Delsarte–Yudin bounds for 14 pure states on ℂP⁴ with the Gaussian core exp(−8r²)

N = 14 pure states of a system with 5 levels act as classical particles. Unit vectors x and y have the distance r = √(1 − |⟨x,y⟩|²). The energy E sums exp(−8r²) over all 91 pairs, and E₀ is its minimum.

Bounds are rounded outwards (lower ones down, upper ones up). Gaps come from the printed bounds.

With t = |⟨x,y⟩|², a pair has f(t) = exp(8t − 8). The zonal polynomials of ℂP⁴ are P₁ = (5t − 1)/4, P₂ = (21t² − 12t + 1)/10, P₃ = (84t³ − 84t² + 21t − 1)/20, P₄ = (330t⁴ − 480t³ + 216t² − 32t + 1)/35, … By the addition theorem, each structure factor S_k = 1 + (1/7) Σ_pairs P_k(t) is a sum of squares. For h = Σ c_k P_k,
E = 98 c₀ − 7 h(1) + Σ_pairs (f − h) + 7 Σ_(k≥1) c_k S_k,
so E₀ ≥ 98 c₀ − 7 h(1) if h ≤ f and c₁, c₂, … ≥ 0.

Where should h touch f? The uniform moments are ⟨t^j⟩ = 1/5, 1/15, … If S₁ to S_m vanished, a particle's 13 partners would have Σ t^j = 14⟨t^j⟩ − 1 = 9/5, −1/15, … up to j = m. Rule m, the Gauss or Radau quadrature for these sums, puts w partners at each root t of a polynomial. As f's derivatives are nonnegative, its Hermite interpolant there is an h ≤ f. Each has c_k ≥ 0, and proves E₀ ≥ 7 Σ w f. The last column is the rule's own 1 + Σ w P_(m+1)(t), which no real configuration can make negative. All entries are calculated from the unrounded t and w.
m | polynomial | t (w) | f(t) | lower bound | S_(m+1)
1 | 65t − 9 | 0.138 (13) | 0.001016 | 0.092416 | 0.66
At m = 2, the rule has a root outside (0, 1). Rule 1 has S₃ = 1.3, S₄ = 0.84, S₅ = 1.0, S₆ = 1.0, S₇ = 0.96, and nothing negative up to k = 12, so by duality those degrees add nothing.

The tangent at t = 0.14 is, to 8 decimals,
h = 0.00102814 + 0.00822515(t − 0.14)
= −0.00012338 + 0.00822515t
= 0.00152165 + 0.00658012 P₁.
Here f − h = (t − 0.14)² f⁽²⁾(ξ)/2 ≥ 0, h(1) = 0.0081018 and E₀ ≥ 0.09240.

The best of 1000 numerical descents has, numerically, 14 inequivalent sites, with t from 0.105 to 0.157. Its verified energy gives 0.092416 ≤ E₀ ≤ 0.092679. Relative to the upper bound, the gap is 0.28% at degree 1.

Of the remaining gap of 0.000263, Σ (f − h) supplies 68.8% (all shares are uncertified, and from unrounded values). Here the trial's pairs are assigned to the relaxed optimum's nearest shell in t:
r | partners, relaxed | partners, trial | share of gap
0.928 | 13.0 | 13 | 68.8%
The S_k supply 31.2%. Forbidding P_k at degree 1 adds the last column to the relative gap. A 0 means zero within the solvers' tolerance.
k | c_k | relaxed S_k | trial S_k | share of gap | loss
1 | 0.00650 | 0 | 0.0018 | 31.2% | 67%

No slack term can exceed the gap, so a ground state has every r in [0.88, 0.99] (by interval bounds on the last f − h; the trial's least is 0.918) and S₁ ≤ 0.000263/(7c₁) ≤ 0.0058.